Two-sided bounds on the ionization energies of BAs

BAs has a bond of 1.76 Å, with z pointing from B to As. Ĥ is the Coulomb Hamiltonian of 8 electrons (30 more are frozen) in 8 orbitals: 8σ² 9σ² 4π⁴ of Hartree–Fock (RHF) in cc-pVTZ, and the 4 virtual combinations closest to the STO-3G space. Its rounded integrals define a finite-basis problem, not the continuum one. Energies are in eV, with totals counted from E(RHF) = −2258.742 Eh. The Fock levels are 8σ −21.96 (66% on As), 9σ −12.79 (61% on As), 4π −8.97 (61% on As), 10σ −0.39 (74% on B), 5π 4.54 (61% on B) and 11σ 15.83 (53% on B). Percentages are uncertified weights of orbitals on atoms and, below, of vectors in excitations i → a of the RHF determinant (only the largest are listed).

ψ is the lowest of 492 ¹A₁ states (in C₂v). Bound the vertical ionization energies I₁ ≤ I₂ ≤ …, counted within each symmetry, to ²B₂ and ²A₁ states of BAs⁺ in the same orbitals, with trial spaces of up to n + 1 holes and n particles (1h, 2h1p, …) and sharp floors under higher levels. Bounds are rounded outwards. Widths are taken from the printed bounds; other table entries, intermediate steps and diagnostics use unrounded values.

As exceptions, the intervals for I + ε and comparisons between bounds come from the printed numbers. In the tables, the Ritz value θ₁ is an upper bound, and so is rounded up.

A converged Temple bound fixes ψ's energy at −3.2140. Counted from there, Ritz values θ_j are upper bounds on I_j. Let W be the Gram matrix of their residuals, with W₁₁ = σ₁². Let β_m be level m + 1, rounded down after an untimed diagonalization and proved by a Cholesky factorization, so that I_(m+1) ≥ β_m. If θ_m < β_m, the eigenvalues of the m×m matrix θ_j δ_jk − W_jk/√((β_m − θ_j)(β_m − θ_k)) are lower bounds on I₁ to I_m (Lehmann; Temple for m = 1).

²B₂ has 588 states, beginning with 85% 4π hole, 64% 9σ 4π → 10σ, 57% 4π³ → 10σ² and 52% 9σ 4π → 10σ, and β₁ = 12.53, β₂ = 13.50 and β₃ = 14.35. The bare 4π hole has θ = 8.969 + 3.214, and 8.5% of its variance is from 2h1p terms; its largest part is 23% 9σ 4π² → 10σ 5π. At 4h3p, θ₁ = 9.514, θ₂ = 12.728, W₁₁ = 5.864, W₂₂ = 6.768 and |W₁₂| = 0.8696. Temple gives I₁ ≥ 9.514 − 5.864/(12.53 − 9.514) ≈ 7.56. For m = 2 the diagonal is 9.514 − 5.864/3.986 = 8.04 and 12.728 − 6.768/0.772 = 3.96, and the coupling 0.8696/√(3.986×0.772) = 0.496, so I₁ ≥ 3.90 and I₂ ≥ 8.10.
space | size | ms | θ₁ | σ₁ | I₁ ≥ (m = 1) | I₁ ≥ (m = 2) | I₁ ≥ (m = 3) | I₂ without β₁
1h | 1 | 1 | 12.19 | 8.18 | −181 | – | – | –
2h1p | 17 | 2 | 11.86 | 7.78 | −78.37 | – | – | ≤ 15.09
3h2p | 103 | 3 | 9.66 | 3.40 | 5.63 | – | – | ≤ 13.55
4h3p | 294 | 6 | 9.52 | 2.42 | 7.56 | 3.90 | −0.93 | [8.10, 12.73]
5h4p | 485 | 15 | 9.38 | 0.895 | 9.12 | 9.16 | 9.20 | [12.02, 12.56]
6h5p | 571 | 29 | 9.3624 | 0.222 | 9.3468 | 9.3505 | 9.3525 | [12.503, 12.541]
At 6h5p, m = 3 is 1.6 times as tight as Temple. At 4h3p, m = 3 is 5.3 times looser than Temple.

²A₁ has 616 states, beginning with 86% 4π² → 10σ, 83% 4π² → 10σ, 84% 9σ hole and 48% 4π³ → 10σ 5π, and β₁ = 10.44, β₂ = 12.84 and β₃ = 15.76. The bare 9σ hole has θ = 12.791 + 3.214, and 27% of its variance is from 2h1p terms; its largest part is 37% 9σ 4π² → 5π². At 5h4p, Temple gives I₁ ≥ 10.063 − 0.6373²/(10.44 − 10.063) ≈ 8.98.
space | size | ms | θ₁ | σ₁ | I₁ ≥ (m = 1) | I₁ ≥ (m = 2) | I₁ ≥ (m = 3) | I₃ without β₂
1h | 2 | 1 | 16.01 | 8.94 | – | – | – | –
2h1p | 22 | 2 | 12.64 | 7.77 | – | – | −71.15 | [−6.70, 15.12]
3h2p | 112 | 2 | 10.90 | 4.90 | – | −6.65 | 4.97 | [7.47, 13.23]
4h3p | 308 | 6 | 10.20 | 2.22 | −9.66 | 8.04 | 9.31 | [10.90, 12.99]
5h4p | 504 | 20 | 10.063 | 0.637 | 8.986 | 9.916 | 9.991 | [12.45, 12.87]
6h5p | 594 | 27 | 10.0565 | 0.136 | 10.0081 | 10.0497 | 10.0531 | [12.808, 12.844]
At 4h3p, m = 3 is 22 times as tight as Temple.

The best bounds, including those from β, compare with Koopmans' theorem (ε is the Fock level, as rounded) as follows, for the distinct tabulated levels enclosed to within 2 eV:
state | largest part | I | width/I | Koopmans' −ε | I + ε
1 ²B₂ | 85% 4π hole | [9.3525, 9.3624] | 0.11% | 8.97 | [0.3825, 0.3924]
1 ²A₁ | 86% 4π² → 10σ | [10.0531, 10.0565] | 0.034% | – | –
2 ²B₂ | 64% 9σ 4π → 10σ | [12.53, 12.541] | 0.088% | – | –
3 ²A₁ | 84% 9σ hole | [12.84, 12.844] | 0.031% | 12.79 | [0.050, 0.054]